Two-electron density-matrix bounds for BePH₂, (3e, 4o)

The model geometry is Cs, with these bond lengths in Å: Be–P 2.09; each P–H 1.43. Angles: H1–P–H2 94°, H1–P–Be 91°. H is the Coulomb Hamiltonian of 3 electrons in the 4 natural orbitals of a ²A′ CASSCF/cc-pVDZ solution, with 9 inner orbitals (7 a′, 2 a″) kept full. This finite model is defined by its integrals in double precision, and its lower bounds say nothing about the continuum.

Orbitals (Cs labels; main atomic weights; outer means beyond the valence shells):
1 (a′): on P; P 3p 56%, P 3s 38%
2 (a′): on Be; Be 2s 62%, Be 2p 29%
3 (a″): σ*(P–H); P 3p 43%, H 1s 28%, non-valence 27%
4 (a′): partly outer

The determinant Φ with occupations |2100⟩ and unpaired spins up lies at −356.4935 hartree. E is H's lowest doublet eigenvalue, in millihartree (mEh) from there, and −E will be called the correlation energy. How closely does each positivity condition bound E, and what does it forbid?

Energy bounds are rounded outwards (lower ones down, upper ones up). The gaps and percentages that follow come from the printed numbers, and are rounded up where marked ≤.

⟨H⟩ is linear in the one- and two-electron density matrices (the moments), so its minimum under conditions that every state obeys is a lower bound, here certified in interval arithmetic. The minimizing moments are called the optimum. With annihilators a, occupations n = a†a and their total N, ⟨B†B⟩ ≥ 0 for any linear combination B of monomials aa (D), a†a† (Q) or a†a (G). With S_z = S = 1/2, the sum rules are ⟨X(N↑ − 2)⟩ = ⟨X(N↓ − 1)⟩ = ⟨XS₊⟩ = 0 for X = 1 or a†a. They fix 1 ↑↑, 2 ↑↓ and 0 ↓↓ electron pairs, and 1, 6 and 3 hole pairs. The 114 distinct moments fill blocks of these sizes.
operators | A′ | A″
D, Q, ΔS_z = 0 | 10 | 6
D, Q, ΔS_z = ±1 | 3 | 3
G, ΔS_z = 0 | 20 | 12
G, ΔS_z = ±1 | 10 | 6

H couples Φ by V = 94 mEh to a function with occupations |0120⟩ that lies Δ = 924 above it, so those two alone reach about Δ/2 − √(V² + Δ²/4) = −9.5. Full CI (11 ²A′ functions) gives a state Ψ with the leading weights |2100⟩ 0.9847, |0120⟩ 0.0095, |0102⟩ 0.0057 and occupations 1.970, 1.000, 0.019, 0.011. Ψ proves E ≤ −16.4874 and is numerically exact, so a lower bound's gap to that is its own slack. Among cheaper upper bounds, CISD (10 functions) gives −16.4874, with excitations counted by orbital occupations.

In the ladder, Pauli caps each spin orbital at one electron. An eigenvalue is the least value of a condition's mean square over B with coefficients of norm 1, and the last column has those below −10⁻⁵ of the next two conditions, at each optimum.
conditions | E ≥ | gap | gap over −E | seconds | eigenvalues
D | −101.5 | 85.0126 | 516% | 0.01 | Q −0.50, G −0.78
D+Pauli | −101.5 | 85.0126 | 516% | 0.01 | Q −0.50, G −0.78
DQ | −16.6097 | 0.1223 | 0.74% | 0.02 | G −0.00094
DG | −16.4875 | 0.0001 | ≤ 0.00061% | 0.02 | –
DQG | −16.4875 | 0.0001 | ≤ 0.00061% | 0.03 | –

The D+Pauli optimum violates Q, for example on orbital 2 [on Be]. For B = a†₂↑a†₂↓, B†B = (1−n₂↑)(1−n₂↓) = 1 − n₂↑ − n₂↓ + n₂↑n₂↓ has the rounded mean 0.000 in Ψ, but −0.490 in that optimum. In all, Q closes 99.9% of the D+Pauli gap. Imposing this inequality alone gives E ≥ −24.02, or 91% of the gain from Q.

The DQ optimum violates G, for example on orbitals 1 [on P] and 2 [on Be]. Take B₁ = a†₁↑a₁↓ and B₂ = a†₂↑a₁↓.
rounded mean of | Ψ | DQ
B₁†B₁ = (1−n₁↑)n₁↓ = n₁↓ − n₁↑n₁↓ | 0.0000 | 0.0001
B₂†B₂ = n₁↓(1−n₂↑) = n₁↓ − n₁↓n₂↑ | 0.0000 | −0.0001
B₁†B₂ = −n₁↓a†₂↑a₁↑ | 0.0000 | −0.0005
The last column's −0.0001 for B₂ is already impossible, and the cross term makes it worse. For B = B₁ + B₂, ⟨B†B⟩ = 0.0001 − 0.0001 − 2×0.0005 = −0.0010, against 0.0000 in Ψ. In all, G closes 99.9% of the DQ gap. Imposing this 2×2 block alone gives E ≥ −16.5891, or 17% of the gain from G. All of G on these 2 orbitals gives E ≥ −16.5459, or 52% of that gain.

The optima's moments, here and above, are uncertified. In this selection, n with no arrow counts both spins.
rounded mean of | Ψ | DQG | DQ
n₁ | 1.970 | 1.970 | 1.969
n₂ | 1.000 | 1.000 | 1.000
n₃ | 0.019 | 0.019 | 0.019
n₄ | 0.011 | 0.011 | 0.012
a†₃↑a†₃↓a₁↓a₁↑ | −0.097 | −0.097 | −0.098
a†₄↑a†₄↓a₁↓a₁↑ | −0.075 | −0.075 | −0.076
a†₄↑a†₄↓a₃↓a₃↑ | 0.007 | 0.007 | 0.008

So −16.4875 ≤ E ≤ −16.4874.